A wire network of six cells at flux 1/2 per square

· · · · 1 ·
· · 2 2 2 2
· · 3 2 2 2
· 4 4 · · 2
5 6 · · · ·

Equal digits mark the unit squares of one cell, and thin wires follow the cells' outlines. With f = 1/2 flux quanta per square, bound the lowest eigenvalue λ of (−i d/ds − a)², where a is the vector potential along a wire and junctions are Kirchhoff. In a superconductor, λ sets the Little–Parks shift of Tc.

Bounds are rounded outwards (lower ones down, upper ones up). Percentages come from the printed bounds.

From the picture's lower left corner, the junctions are at A(4, 4), B(5, 4), C(2, 3), D(2, 2), E(3, 2), F(1, 1), G(2, 1), H(1, 0). A ring of length P whose flux is δ from an integer costs at least (2πδ/P)². Share out each wire's kinetic energy among rings:

cells enclosed | wires | P | flux | level | share | share×level ≥
1 | AB AB′ | 4 | 1/2 | π²/16 | 1/4 | 0.1542
5 | FH FH′ | 4 | 1/2 | π²/16 | 1/4 | 0.1542
6 | FG FH GH | 4 | 1/2 | π²/16 | 1/4 | 0.1542
1, 2 | AB′ AC BE CE | 16 | 9/2 | π²/256 | 1/4 | 0.0096
2, 3 | AB AC BE CD DE | 14 | 9/2 | π²/196 | 3/4 | 0.0377
3, 4 | CD CE DF EG FG | 8 | 3/2 | π²/64 | 1/4 | 0.0385
4, 6 | DE DF EG FH GH | 8 | 3/2 | π²/64 | 1/4 | 0.0385

No wire's shares may exceed 1 in all, and each wire collects share×level from every ring through it. The phase θ is for later.

wire | cells beside it | ℓ | θ = 2πf∫x dy | share used | cost per probability
AB | 1, 2 | 1 | 0 | 1 | 0.1542 + 0.0377 = 0.1919
AB′ | 1 | 3 | −π | 1/2 | 0.1542 + 0.0096 = 0.1638
AC | 2 | 3 | −2π | 1 | 0.0096 + 0.0377 = 0.0473
BE | 2 | 8 | −13π | 1 | 0.0096 + 0.0377 = 0.0473
CD | 3 | 1 | −2π | 1 | 0.0377 + 0.0385 = 0.0762
CE | 2, 3 | 2 | −3π | 1/2 | 0.0096 + 0.0385 = 0.0481
DE | 3, 4 | 1 | 0 | 1 | 0.0377 + 0.0385 = 0.0762
DF | 4 | 2 | −π | 1/2 | 0.0385 + 0.0385 = 0.0770
EG | 4 | 2 | −3π | 1/2 | 0.0385 + 0.0385 = 0.0770
FG | 4, 6 | 1 | 0 | 1/2 | 0.1542 + 0.0385 = 0.1927
FH | 5, 6 | 1 | −π | 3/4 | 0.1542 + 0.1542 + 0.0385 = 0.3469
FH′ | 5 | 3 | 0 | 1/4 | 0.1542
GH | 6 | 2 | −2π | 1/2 | 0.1542 + 0.0385 = 0.1927

The cheapest wire bounds the whole, so λ ≥ 0.0473, set by AC and BE. From above, London's trial state has constant modulus. If its phase winds (0, 4, 1, 1, 1, 0) times around the cells, its loop currents 2πj obey Kirchhoff's equations, with lengths as resistances and winding − flux as the source:

4j₁ − j₂ = −1/2
−j₁ + 14j₂ − 2j₃ = 4 − 4
−2j₂ + 4j₃ − j₄ = 1 − 1/2
−j₃ + 6j₄ − j₆ = 1 − 1
4j₅ − j₆ = 1 − 1/2
−j₄ − j₅ + 4j₆ = −1/2

Thus j ≈ (−0.1225, 0.0100, 0.1314, 0.0055, 0.1004, −0.0985), and Σj×(right side) ≈ 0.2264. Times 4π², over the total length 30, this gives λ ≤ 0.2980. The windings (0, 4, 1, 1, 0, 1) give the next-lowest value, 0.3105.

Solving on each wire gives an exact count. The levels below k² number Σ⌊kℓ/π⌋ plus the negative pivots of the Hermitian matrix with diagonal Σ cot kℓ and off-diagonals −Σexp(iθ)/sin kℓ.

Here every kℓ is below π, so only the pivots count.

k | pivots, A to H | count
0.3146 | 4.52, 1.53, 4.64, 5.27, 0.874, 7.38, 0.069, 0.271 | 0
0.3147 | 4.52, 1.53, 4.64, 5.27, 0.860, 7.38, −0.0044, 71.9 | 1

The count gives 0.098973 ≤ λ ≤ 0.099037. The rings reach 48% of that upper bound, and London's exceeds it by 201%.

The three methods at this and other fields:

flux f | rings' bound, best shares | λ | London's bound | windings
1/12 | 0.0135 | 0.0264 to 0.0265 | 0.0284 | (0, 1, 0, 0, 0, 0)
1/6 | 0.0453 | 0.0652 to 0.0653 | 0.113 | (0, 1, 0, 0, 0, 0)
1/4 | 0.0293 | 0.0697 to 0.0698 | 0.129 | (0, 2, 0, 1, 0, 0)
1/3 | 0.0219 | 0.0850 to 0.0851 | 0.177 | (0, 3, 0, 1, 0, 0)
5/12 | 0.0219 | 0.0984 to 0.0985 | 0.265 | (0, 4, 0, 1, 1, 0)
1/2 | 0.0481 | 0.098973 to 0.099037 | 0.298 | (0, 4, 1, 1, 1, 0)